A waveguide of width 5 with one bulge

x | 0 | 4 | 10 | 13 | 16 | 22 | 26 | 30 | 36 | 38 | 40
ceiling | 5 | 2 | 2 | 0 | 2 | 5 | 3 | −1 | −1 | −1 | 0
floor | 0 | −1 | −1 | −3 | −2 | −2 | −4 | −5 | −4 | −6 | −5

Two hard walls run straight between these heights, and level beyond them. Bound the eigenvalues λₙ of −∇² below the continuum.

Bounds are rounded outwards (lower ones down, upper ones up). Gaps and percentages come from the printed numbers.

The continuum's edge is π²/25 = 0.3947842. A cross-section of width w costs at least V = π²/w², so the lowest level of −f″ + Vf is a lower bound. Trial states f(x) times the local transverse ground state instead see W = V + (π²(a² + ab + b²)/3 + (a − b)²/4)/w², where a and b are the floor's and ceiling's slopes. So every level of −f″ + Wf is an upper bound (Born–Huang).

x | w | a, b | Ww²
0 to 4 | 5 to 3 | −1/4, −3/4 | 61π²/48 + 1/16 = 12.61
4 to 10 | 3 | 0, 0 | π² = 9.870
10 to 13 | 3 | −2/3, −2/3 | 13π²/9 = 14.26
13 to 16 | 3 to 4 | 1/3, 2/3 | 34π²/27 + 1/36 = 12.46
16 to 22 | 4 to 7 | 0, 1/2 | 13π²/12 + 1/16 = 10.75
22 to 26 | 7 | −1/2, −1/2 | 5π²/4 = 12.34
26 to 30 | 7 to 4 | −1/4, −1 | 23π²/16 + 9/64 = 14.33
30 to 36 | 4 to 3 | 1/6, 0 | 109π²/108 + 1/144 = 9.968
36 to 38 | 3 to 5 | −1, 0 | 4π²/3 + 1/4 = 13.41
38 to 40 | 5 | 1/2, 1/2 | 5π²/4 = 12.34

At the energy edge − κ², the solution that decays on the left starts with f′/f = κ. By Sturm, a level lies lower exactly if f has a node or ends with f′/f < −κ. In unit steps, integrate with each step's least V at κ = 0.37, and with its largest W at κ = 0.23. The integration carries unrounded values.

to x | w there | least V | f′/f | largest W | f′/f
1 | 9/2 | 0.395 | 0.370 | 0.622 | 0.402
2 | 4 | 0.487 | 0.434 | 0.788 | 0.586
3 | 7/2 | 0.617 | 0.544 | 1.029 | 0.776
4 | 3 | 0.806 | 0.690 | 1.401 | 0.993
5 | 3 | 1.097 | 0.876 | 1.097 | 0.889
6 | 3 | 1.097 | 0.909 | 1.097 | 0.872
7 | 3 | 1.097 | 0.915 | 1.097 | 0.869
8 | 3 | 1.097 | 0.916 | 1.097 | 0.869
9 | 3 | 1.097 | 0.916 | 1.097 | 0.869
10 | 3 | 1.097 | 0.916 | 1.097 | 0.869
11 | 3 | 1.097 | 0.916 | 1.584 | 1.085
12 | 3 | 1.097 | 0.916 | 1.584 | 1.111
13 | 3 | 1.097 | 0.916 | 1.584 | 1.114
14 | 10/3 | 0.888 | 0.817 | 1.384 | 1.032
15 | 11/3 | 0.734 | 0.720 | 1.121 | 0.907
16 | 4 | 0.617 | 0.633 | 0.926 | 0.793
17 | 9/2 | 0.487 | 0.533 | 0.672 | 0.636
18 | 5 | 0.395 | 0.440 | 0.531 | 0.509
19 | 11/2 | 0.326 | 0.354 | 0.430 | 0.398
20 | 6 | 0.274 | 0.274 | 0.356 | 0.295
21 | 13/2 | 0.234 | 0.195 | 0.299 | 0.193
22 | 7 | 0.201 | 0.115 | 0.255 | 0.086
23 | 7 | 0.201 | 0.051 | 0.252 | −0.006
24 | 7 | 0.201 | −0.006 | 0.252 | −0.100
25 | 7 | 0.201 | −0.064 | 0.252 | −0.215
26 | 7 | 0.201 | −0.130 | 0.252 | −0.395
27 | 25/4 | 0.201 | −0.216 | 0.367 | −0.610
28 | 11/2 | 0.253 | −0.282 | 0.474 | −1.162
29 | 19/4 | 0.326 | −0.297 | 0.635 | node
30 | 4 | 0.437 | −0.177 | 0.896 | –
31 | 23/6 | 0.617 | 0.171 | 0.678 | –
32 | 11/3 | 0.672 | 0.466 | 0.741 | –
33 | 7/2 | 0.734 | 0.626 | 0.814 | –
34 | 10/3 | 0.806 | 0.712 | 0.897 | –
35 | 19/6 | 0.888 | 0.777 | 0.994 | –
36 | 3 | 0.984 | 0.838 | 1.108 | –
37 | 4 | 0.617 | 0.662 | 1.490 | –
38 | 5 | 0.395 | 0.486 | 0.838 | –
39 | 5 | 0.395 | 0.421 | 0.493 | –
40 | 5 | 0.395 | 0.393 | 0.493 | –

The first ends above −0.37 with no node, so no level is below 0.2578. The second has a node, so λ₁ ≤ 0.3419. These and finer steps give these levels, where with V only the first is a bound:

step | levels with V | with W
1 | 0.2620 | 0.3375
1/4 | 0.2694 | 0.3265
1/32 | 0.2718 | 0.3236

Cutting off a lead 1.5 widths down with a Robin wall of coefficient κ leaves a tail that costs at least its threshold minus κ². So λₙ is at least the smaller of that and the cut region's n-th level, which finite elements bound by Lehmann–Goerisch. The same functions, with tails that decay at the rate κ, give upper bounds. Binding is the edge minus the upper bound.

n | κ | lower | upper | binding/edge | gap/binding
1 | 0.2871 | 0.312315 | 0.312317 | 20.9% | 0.0024%

Neumann cuts at x = 0 and 40 leave level 2 at or above 0.4864, so exactly one level lies below the edge. Of the binding energy of λ₁, in steps of 1/32, V gives 149%, and W gives 86%.